Pairing of 15 active electrons in shells of a circular disc: quasi-spin bounds

Above ten frozen levels, the model keeps seven levels at ε = 0, 0.4, 0.8, 2.7, 2.8, 4, 4.4 (in model units), with room for 2, 2, 2, 2, 2, 2, 1 time-reversed pairs. Of the 15 electrons, one in level 3 stays unpaired (seniority 1), and its fixed energy 0.8 is left out. With p_j pairs in level j, and S₊ = Σ S_j₊ creating a pair in any state,
H = 0.8 p₂ + 1.6 p₃ + 5.4 p₄ + 5.6 p₅ + 8 p₆ + 8.8 p₇ − G S₊S₋, G = 0.2.
Bound the lowest energy E in this sector.

Bounds are rounded outwards (lower ones down, upper ones up), and the terms that go into them to the safe side. Gaps come from the printed numbers, unless stated otherwise.

Blocking leaves Ω = 2, 2, 1, 2, 2, 2, 1 places for 7 pairs. The levels are quasi-spins 1, 1, 1/2, 1, 1, 1, 1/2, with S_j₊S_j₋ = p_j(Ω_j − p_j + 1). The Fermi sea p = (2, 2, 1, 2, 0, 0, 0) gives E ≤ 14 − 0.2·(2·1 + 2·1 + 1·1 + 2·1) = 12.6. The total quasi-spin is ≤ 6, so its Casimir gives S₊S₋ ≤ 7·6 = 42 and E ≥ 14 − 0.2·42 = 5.6. The state φ that attains 42 fills each level to 7/12, and has energy (7/12)·50 − 8.4 ≤ 20.767.

Schur complement. The state φ draws 7 of 12 places without replacement, so its energy variance is (7·5/11)·[330.32/12 − (50/12)²] ≤ 32.345. Orthogonal to φ the quasi-spin is ≤ 5, so S₊S₋ ≤ 6·5 and H ≥ 14 − 0.2·30 = 8. With φ's energy rounded down, the lower root of (20.7666 − E)(8 − E) = 32.345 gives E ≥ 5.833.

Pair vibrations (RPA). Close the lowest three levels, with five pairs and energy 3.2. Let b = S_j₋/√Ω_j above and S_j₊/√Ω_j below. Then b†b is at most the number of excitations and [b, b†] ≤ 1, so Bogoliubov's sum of squares for true bosons, if stable, still bounds H from below. Give the bosons the coupling 0.19, and bound the other 0.01 of G by the Casimir. The modes solve
2/z + 2/(z − 0.8) + 1/(z − 1.6) + 2/(5.4 − z) + 2/(5.6 − z) + 2/(8 − z) + 1/(8.8 − z) = 1/0.19.
At z = 4.1883 the left side is at most 0.47753 + 0.59027 + 0.38636 + 1.65058 + 1.41674 + 0.52471 + 0.21684 < 1/0.19, so this chemical potential is stable, and the roots below that are ≤ 0.2376, 1.2133 and 2.3467. Their shifts from the closed levels give the zero-point energy, and the two extra pairs count at the chemical potential, so E ≥ 3.2 + 2·4.1883 − (0.2376 − 0) − (1.2133 − 0.8) − (2.3467 − 1.6) − 0.01·42 ≥ 9.759.

Two-level pieces. Write H as a sum of six pieces, each with one step of the spectrum and a share of G, so that E is at least the sum of their minima. With q pairs above level k, a piece is tridiagonal in q, for two quasi-spins that Perron–Frobenius makes maximal.
k | piece | quasi-spins | q | lowest ≥
1 | 0.8 q − 0.002 S₊S₋ | 1, 5 | 5 to 7 | 3.9357
2 | 0.8 q − 0.01 S₊S₋ | 2, 4 | 3 to 7 | 2.1695
3 | 3.8 q − 0.126 S₊S₋ | 5/2, 7/2 | 2 to 7 | 5.0769
4 | 0.2 q − 0.012 S₊S₋ | 7/2, 5/2 | 0 to 5 | −0.1465
5 | 2.4 q − 0.048 S₊S₋ | 9/2, 3/2 | 0 to 3 | −1.0762
6 | 0.8 q − 0.002 S₊S₋ | 11/2, 1/2 | 0 to 1 | −0.0702
Piece 1 has diagonal (3.936, 4.736, 5.544) and off-diagonal −0.002·(√60, √56). Shifted by −3.9357, its pivots are 0.000300, 0.000300, 0.86 > 0.
Piece 5 has diagonal (−1.008, 1.104, 3.408, 5.904) and off-diagonal −0.048·(√63, √96, √75). Shifted by 1.0762, its pivots are 0.0682, 0.0519, 0.220, 6.2 > 0.
Piece 6 has diagonal (−0.07, 0.726) and off-diagonal −0.002·(√35). Shifted by 0.0702, its pivots are 0.000200, 0.096 > 0.
Summing all six, E ≥ 9.889.

Barta. No off-diagonal element of H is positive, so E is at least the least local energy Hψ/ψ of any ψ > 0. With the amplitude Π x_j^p_j on each placement of the 7 pairs, Hψ/ψ = Σ 2ε_j p_j − G[7 + (Σ p_j/x_j)(Σ (Ω_j − p_j) x_j)]. For x = 1, 0.9862, 0.9862, 0.3959, 0.3423, 0.1233, 0.1233, the five lowest of the 171 fillings p and the highest are
(0, 0, 0, 2, 2, 2, 1): 46.8 − 0.2·(7 + 35.2256·4.9586) ≥ 10.466
(2, 0, 0, 0, 2, 2, 1): 36 − 0.2·(7 + 32.1738·3.7504) ≥ 10.467
(2, 2, 1, 0, 2, 0, 0): 14.4 − 0.2·(7 + 10.8849·1.1617) ≥ 10.471
(2, 2, 1, 2, 0, 0, 0): 14 − 0.2·(7 + 10.0938·1.0545) ≥ 10.471
(2, 2, 1, 1, 1, 0, 0): 14.2 − 0.2·(7 + 10.4893·1.1081) ≥ 10.475
(0, 1, 1, 2, 2, 0, 1): 33.2 − 0.2·(7 + 21.0329·3.2328) ≥ 18.200
So E ≥ 10.466.

The projected BCS state (S₁₊ + 0.87 S₂₊ + 0.74 S₃₊ + 0.17 S₄₊ + 0.14 S₅₊ + 0.046 S₆₊ + 0.038 S₇₊)⁷|blocked⟩/7! has a squared norm of about 0.00143, the t⁷ coefficient of (1 + t)² (1 + 0.7569 t)² (1 + 0.5476 t) (1 + 0.0289 t)² (1 + 0.0196 t)² (1 + 0.002116 t)² (1 + 0.001444 t). It has ⟨p⟩ ≈ 1.97, 1.95, 0.968, 1.10, 0.855, 0.118, 0.0405 and, from unrounded values, Σ 2ε_j⟨p_j⟩ ≤ 15.13571 and ⟨S₊S₋⟩ ≥ 19.49731, so E ≤ 15.13571 − 0.2·19.49731 ≤ 11.2363. Barta's least and greatest local energies Hψ/ψ for a converged ψ > 0 (171 components, 30 ms) give 11.2100 ≤ E ≤ 11.2101, with ⟨p⟩ ≈ 1.97, 1.95, 0.969, 1.08, 0.877, 0.117, 0.0389. That upper bound is a gain of 1.3899 on the sea, of which this projected state misses 1.9%.

The column G = 0.2 gives the gap from each lower bound above to 11.2101, as a share of that gain. The other two use their own gains, and retuned, unrounded bounds.
method | G = 0.05 | G = 0.2 | G = 0.8 | time
Casimir | 1630% | 404% | 74% | <1 ms
Schur | 2972% | 387% | 36% | <1 ms
bosons | 138% | 104% | 48% | 0.2 s
two-level pieces | 364% | 95% | 8.9% | 0.3 s
Barta | 112% | 54% | 7.2% | 60 ms